Gap of an XYZ ferromagnet at its factorizing field on the ruby lattice 3.4.6.4

Spins ½ sit on the ruby lattice 3.4.6.4 (each site has 2 hexagon bonds and 2 triangle bonds). H sums a term h over the bonds: P + 2Q on hexagon bonds and P + Q on triangle bonds, where P projects on |↑↑⟩ − 2|↓↓⟩ and Q on the singlet. Bound the least nonzero level Δ in the limit of large tori.

All bounds are rounded outwards (lower ones down, upper ones up). The percentage width comes from the printed bounds.

In Pauli matrices, h = 3/4 − (7/10)XX′ − (3/10)YY′ − (1/4)ZZ′ − (3/20)(Z + Z′) on hexagon bonds and h = 1/2 − (9/20)XX′ − (1/20)YY′ − (3/20)(Z + Z′) on triangle bonds. The two uniform products of |↑⟩ ± (√2/2)|↓⟩ have zero energy, and overlap by 1/3 per site.

Upper bounds. Call one ground state's spin 0 and the orthogonal spin 1. Then h on hexagon bonds gives 01 the energy 7/5 and 11 the energy 1/5, with amplitude −3/5 for 01 ↔ 10 and −√2/5 for 01 ↔ 11; h on triangle bonds gives 01 the energy 9/10 and 11 the energy 1/5, with amplitude −1/10 for 01 ↔ 10 and −√2/5 for 01 ↔ 11. Waves of a few flips become orthogonal to both ground states on large tori. One flip spread evenly over all sites costs 2 × 4/5 + 2 × 4/5 = 16/5. The normalized uniform waves of one flip, two on hexagon bonds and two on triangle bonds have the matrix [[16/5,−2√2/5,−2√2/5], [−2√2/5,33/5,0], [−2√2/5,0,37/5]], whose lowest level gives Δ ≤ 3.04. Bloch waves of all configurations within 1, 2 moves of one flip (18, 74 per cell, 0.06 s) give 3.04, 3.01, and 94.0% of the best one's weight is on single flips. Allowing up to 4 moves gains nothing in the first 3 digits.

Lower bounds come from H² ≥ γH. In H², products of disjoint bonds are ≥ 0, and adjacent ones obey {h,h′} ≥ −c(h + h′), with c set by the worse parity sector of three spins:
hexagon then hexagon, on ↓↑↑, ↑↓↑, ↑↑↓, ↓↓↓: h + h′ = [[6,−5,0,−2], [−5,10,−5,0], [0,−5,6,−2], [−2,0,−2,8]]/5, {h,h′} = [[10,−30,29,−18], [−30,50,−30,20], [29,−30,10,−18], [−18,20,−18,32]]/25, c = 19/30
hexagon then triangle, on ↓↑↑, ↑↓↑, ↑↑↓, ↓↓↓: h + h′ = [[12,−10,0,−4], [−10,15,−5,0], [0,−5,7,−4], [−4,0,−4,16]]/10, {h,h′} = [[20,−35,33,−36], [−35,50,−30,30], [33,−30,10,−26], [−36,30,−26,64]]/50, c = 0.4117 ≤ 0.412
triangle then triangle, on ↑↑↑, ↓↓↑, ↓↑↓, ↑↓↓: h + h′ = [[4,−4,0,−4], [−4,13,−5,0], [0,−5,10,−5], [−4,0,−5,13]]/10, {h,h′} = [[8,−28,40,−28], [−28,80,−65,41], [40,−65,50,−65], [−28,41,−65,80]]/100, c = 3/10
Also h ≤ h² ≤ 2h on hexagon bonds and h² = h on triangle bonds. So the weakest bonds, the hexagon ones, are left with γ = 1 − 4 × 0.412 − 2 × 19/30 ≈ −1.9, which proves nothing.

Knabe's argument squares the star of bonds at each site, which counts each adjacent pair once and each h² twice. The star of 4 has gap ≥ 0.799. Then the weakest bonds, the hexagon ones, are left with γ = 0.799 + 0.799 − 2 ≈ −0.40, which proves nothing.
The triangles of bonds have gap 7/5. Square each instead, correct the count of h², and pay c for the adjacent pairs left over. Then the weakest bonds, the hexagon ones, are left with γ = 1 − 4 × 0.412 − 2 × 19/30 ≈ −1.9, which proves nothing.

A semidefinite program instead splits H² − γH, sharing out its nearby products and each P and Q among clusters so that every cluster's operator is ≥ 0:
clusters added | shapes so far | unknown weights | Δ ≥ | seconds
three connected sites | 4 | 12 | fails (≈ −0.65) | 0.02
a site with its neighbours and all their mutual bonds | 5 | 24 | 0.744 | 0.07
loops of 3, 4 and 6 sites | 7 | 36 | 1.37 | 0.1
all connected sets of 4 | 16 | 113 | 1.38 | 0.2
all connected sets of 5 | 42 | 484 | 1.66 | 0.9
Without the products of disjoint bonds, the last row would give 0.706.

So 1.66 ≤ Δ ≤ 3.01, a width of 45% of the upper bound.